The two lowest [3,1]S levels of four electrons on a many-valley donor of charge 10, by Lehmann's method

In an isotropic effective-mass model, four electrons with spin and valley labels are bound to a fixed charge Z = 10. In the continuum and in effective hartree, H = Σᵢ(pᵢ²/2 − 10/rᵢ) + Σᵢ<ⱼ 1/rᵢⱼ. The sector [3,1]S has an orbital function of Young symmetry [3,1] (three electrons can share an orbital, but not four), L = 0 and even parity, with multiplets at E₁ ≤ E₂ ≤ …. Enclose E₁ and E₂.

Bounds and ranges are rounded outwards (lower ends down, upper ends up), with c and η rounded up. Gaps and the last table's ranges come from the printed numbers.

For a large nuclear charge Z, first-order perturbation theory gives:
order as Z → ∞ | configuration | energy | at Z = 10
1 | 1s³2s | −(13/8)Z² + 2.4827Z | −137.67
2 | 1s³3s | −(14/9)Z² + 2.1677Z | −133.88
3 | 1s³4s | −(49/32)Z² + 2.0456Z | −132.67

Lehmann's method needs a proved count of the [3,1]S levels below some ρ. Bazley's inequality 1/r₁₂ ≥ P(P r₁₂ P)⁻¹P gives solvable Hamiltonians below H, where P projects on pairs from a set of hydrogenic and compact Slater-type orbitals. All omitted orbitals of each l are lowered to the first of them (marked ≥) and feel no repulsion, so the lowest state that uses one is infinitely degenerate, and caps every bound.
orbitals | states | cap (core + omitted orbitals) | E₁ ≥ | E₂ ≥ | E₃ ≥
no repulsion | – | – | −162.5 | −155.556 | −153.125
1s–4s | 45 | [3]S + ≥5s at −137.769 | −143.268 | −138.914 | −137.769
1s–4s + 2 compact | 130 | [3]S + ≥5s at −135.321 | −140.709 | −136.448 | −135.321
1s–5s + 2 compact | 246 | [3]S + ≥6s at −134.701 | −140.687 | −136.426 | −135.018
1s–5s + 5 compact | 673 | [3]S + ≥6s at −134.035 | −139.917 | −135.729 | −134.343
1s–5s + 9 compact | 2120 | [3]S + ≥6s at −133.832 | −139.623 | −135.493 | −134.127
1s–5s + 25 compact | 49760 | [3]S + ≥6s at −133.650 | −139.325 | −135.256 | −133.915

From above, 500 Gaussians exp(−Σ aᵢⱼ rᵢ·rⱼ), projected on [3,1]S, give E₁ ≤ −139.092057 and E₂ ≤ −135.02839. E₁ and E₂ are at least 3.8 apart; E₂ and E₃ are at least 1.1 apart. So exactly two levels lie below ρ = −133.915.

If (H − x)(H − ρ)/(H + c) is negative on a j-dimensional trial space, with H + c > 0, at least j levels lie between x and ρ. For normalized Ritz vectors ψᵢ with values Uᵢ, the inverse is needed only on Rᵢ = (H − Uᵢ)ψᵢ, and only from above (Goerisch). Split H into kinetic and potential energy, T + V. In this sector H ≥ −139.325, so a dilation gives 0.84T + V ≥ −139.325/0.84. Hence H + c ≥ 0.16(T + 40) for c = 172.3 ≥ 0.16 × 40 + 139.325/0.84. Heat kernels then give a matrix η ≥ ⟨Rᵢ,(T + 40)⁻¹Rⱼ⟩. As (ρ + c)/0.16 ≤ 240, level i loses about 240ηᵢᵢ/(ρ − Uᵢ) while that is well below the spacings. Otherwise a higher vector's loss can drag down the levels beneath it. The proved bounds solve the whole 2×2 problem, in ball arithmetic.
15 Gaussians (1.1 s):
  U₁ = −138.953, ‖R₁‖² = 2210, η₁₁ = 0.115, proved E₁ ≥ −150.0
  U₂ = −134.910, ‖R₂‖² = 2160, η₂₂ = 0.104, proved E₂ ≥ −143.58
50 Gaussians (5.7 s):
  U₁ = −139.082, ‖R₁‖² = 588, loss ≈ 240 × 0.00747/5.17 = 0.35, proved E₁ ≥ −139.429
  U₂ = −135.018, ‖R₂‖² = 579, loss ≈ 240 × 0.00768/1.10 = 1.7, proved E₂ ≥ −136.62
180 Gaussians (55 s):
  U₁ = −139.0917, ‖R₁‖² = 183, loss ≈ 240 × 3.10×10⁻⁴/5.18 = 0.014, proved E₁ ≥ −139.1062
  U₂ = −135.0281, ‖R₂‖² = 180, loss ≈ 240 × 2.94×10⁻⁴/1.11 = 0.064, proved E₂ ≥ −135.0914
500 Gaussians (390 s):
  U₁ = −139.092057, ‖R₁‖² = 35.7, loss ≈ 240 × 1.95×10⁻⁵/5.18 = 9.0×10⁻⁴, proved E₁ ≥ −139.092961
  U₂ = −135.02839, ‖R₂‖² = 31.7, loss ≈ 240 × 2.08×10⁻⁵/1.11 = 0.0045, proved E₂ ≥ −135.03287

Lower bounds with 500 Gaussians, and gaps relative to binding energies of about 7.04 and 2.98:
method | E₁ | E₂
comparison Hamiltonian | −139.325 (3.3%) | −135.256 (7.6%)
Lehmann without the weight 1/(H + c) | −164.3 (358%) | −145.3 (345%)
one vector, ρ = the next comparison level | −139.09324 (0.017%) | −135.03287 (0.15%)
one vector, ρ = the bound just proved for the level above | −139.09318 (0.016%) | −135.03287 (0.15%)
both vectors together | −139.092961 (0.013%) | −135.03287 (0.15%)
For E₁, moving ρ from −135.256 to −133.915 by including the higher vector narrows the gap by a factor of 1.3.

The [3,1]S continuum starts at the lowest [3]S level of three electrons, which a separate calculation puts in [−132.05327, −132.05324]. The best enclosures follow, with each binding energy also written as 24.5/ν². The last two columns are the trial states', and uncertified.
i | Eᵢ | Eᵢ − E₁ | binding | ν | ⟨Σrᵢ⟩ | repulsion
1 | [−139.092961, −139.092057] | 0 | [7.03878, 7.03973] | [1.86554, 1.86567] | 1.24 | 21.98
2 | [−135.03287, −135.02839] | [4.0591, 4.0646] | [2.9751, 2.9797] | [2.8674, 2.8697] | 2.25 | 19.37